Bose–Hubbard model on the simple cubic lattice at filling 3/2

Each site of the infinite simple cubic lattice holds any number of bosons, n = b†b. A site has 6 neighbours.
H = −Σ_⟨ij⟩ K_ij + Σ u_i, with K_ij = b_i†b_j + h.c. and u = 30n(n − 1).
Bound e, the lowest energy per site at mean density ⟨n⟩ = 3/2.

Bounds and percentage ranges are rounded outwards (lower ends down, upper ends up). Gaps and other percentages come from the printed numbers.

Anderson's bound writes H as a sum of overlapping cluster Hamiltonians h, each at least its lowest level. A chemical potential handles the density: replacing u by v = u − 50n shifts e by −75. Each h conserves N = Σ n, so small N can be diagonalized (levels at or near the minimum are rounded down, to certified floors). For the tail of large N, h is bounded by a sum of one-site floors, since ±K_ij ≤ n_i + n_j.
A bond has h = −K₁₂ + (1/6)(v₁ + v₂). On |2, 1⟩, |3, 0⟩ (symmetrized) it is [−17, −√3; −√3, 5]. For N = 0…4 the lowest levels are 0, −9.333, −17.052, −17.1356, −14.425. For whole n the floor is 5n² − (43/3)n ≥ 10n − 86/3 on each end, so h ≥ 10N − 172/3, which is at least −7.3334 from N = 5 on. So e ≥ 75 + 3 × (−17.1356) ≥ 23.593.

For the star of bonds around a site, let h be 0.54u − 31.8n at the centre, plus the mean of 0.46u − 26.8n − 3K over its 6 neighbours. For N = 0…15 the lowest levels are 0, −31.855, −36.898, −41.738, −46.409, −50.918, −55.253, −59.369, −61.119, −61.841, −62.1474, −62.131, −61.795, −61.052, −59.418, −55.787. For whole n the floor is 16.2n² − 51n ≥ 4.1n − 45.4 on the centre and 2.3n² − (109/15)n ≥ 4.1n − 203/15 on each of 6 tips, so h ≥ 4.1N − 126.6, which is at least −61 from N = 16 on. The stars add up to H with u replaced by u − 58.6n, so e ≥ 87.9 − 62.1474 ≥ 25.752.

Trial states bound e from above. The best Gutzwiller product of one-site states that was found has probabilities P(0), P(1), … ≈ 0.003, 0.502, 0.487, 0.008, <0.001, … with |⟨b⟩| = 0.85. From its unrounded amplitudes, on-site energy 30.657 and hopping −4.297 give e ≤ 26.360. Products of clusters of 2 sites, holding 1/6 of the bonds, give 26.329. Those of 4 sites, holding 1/3 of the bonds, give 26.296.

In the table, a cluster's bonds first have equal weights within a class, each with its share of its ends. Then each u, n and bond gets its own weight. The chemical potential is optimized for every entry. Sectors up to the listed N are certified one by one, on symmetric states, which hold the lowest level by Perron–Frobenius. Gaps from the reweighted bounds to 26.296 are relative to T = 4.36, the size of the hopping energy in the cluster product.
clusters | sites | N ≤ | states in the largest sector | e ≥ (equal) | e ≥ (reweighted) | gap | seconds
bonds | 2 | 24 | 13 | 23.593 | 23.593 | 62% | 0.09
4-rings | 4 | 10 | 47 | 25.073 | 25.073 | 28% | 0.07
two 4-rings on one bond | 6, 6 | 15 | 3936 | 25.416 | 25.497 | 18% | 2
stars | 7 | 17 | 797 | 25.757 | 25.761 | 12% | 0.7

For the stars, leaving the weights of n or of u unoptimized gives 25.757 or 25.757. With all weights free, also making equivalent sites agree on every P(n) up to n = 5 adds nothing visible. At the reweighted optimum (25.761) the 7-site cluster has N = 10 and 11 with weights 0.50 and 0.50, and P(n) ≈ 0.003, 0.501, 0.488, 0.008, <0.001, … on a site of degree 6, against 0.003, 0.502, 0.487, 0.008, <0.001, … in the cluster product. Thus 25.761 ≤ e ≤ 26.296, and the Gutzwiller bound is too high by 1.4% to 14% of T.

With the hopping scaled by s, using reweighted stars:
s | e ≥ | Gutzwiller e ≤ | its largest |⟨b⟩|
1/4 | 29.079 | 29.212 | 0.74
1/2 | 28.059 | 28.344 | 0.78
3/4 | 26.950 | 27.394 | 0.81
5/4 | 24.497 | 25.246 | 0.88
3/2 | 23.163 | 24.055 | 0.90
2 | 20.312 | 21.462 | 0.95
As e is concave in s, the true hopping energy at s = 1 is at least (20.312 − 26.296)/1 = −5.984 and at most (26.296 − 29.079)/0.75 < −3.710.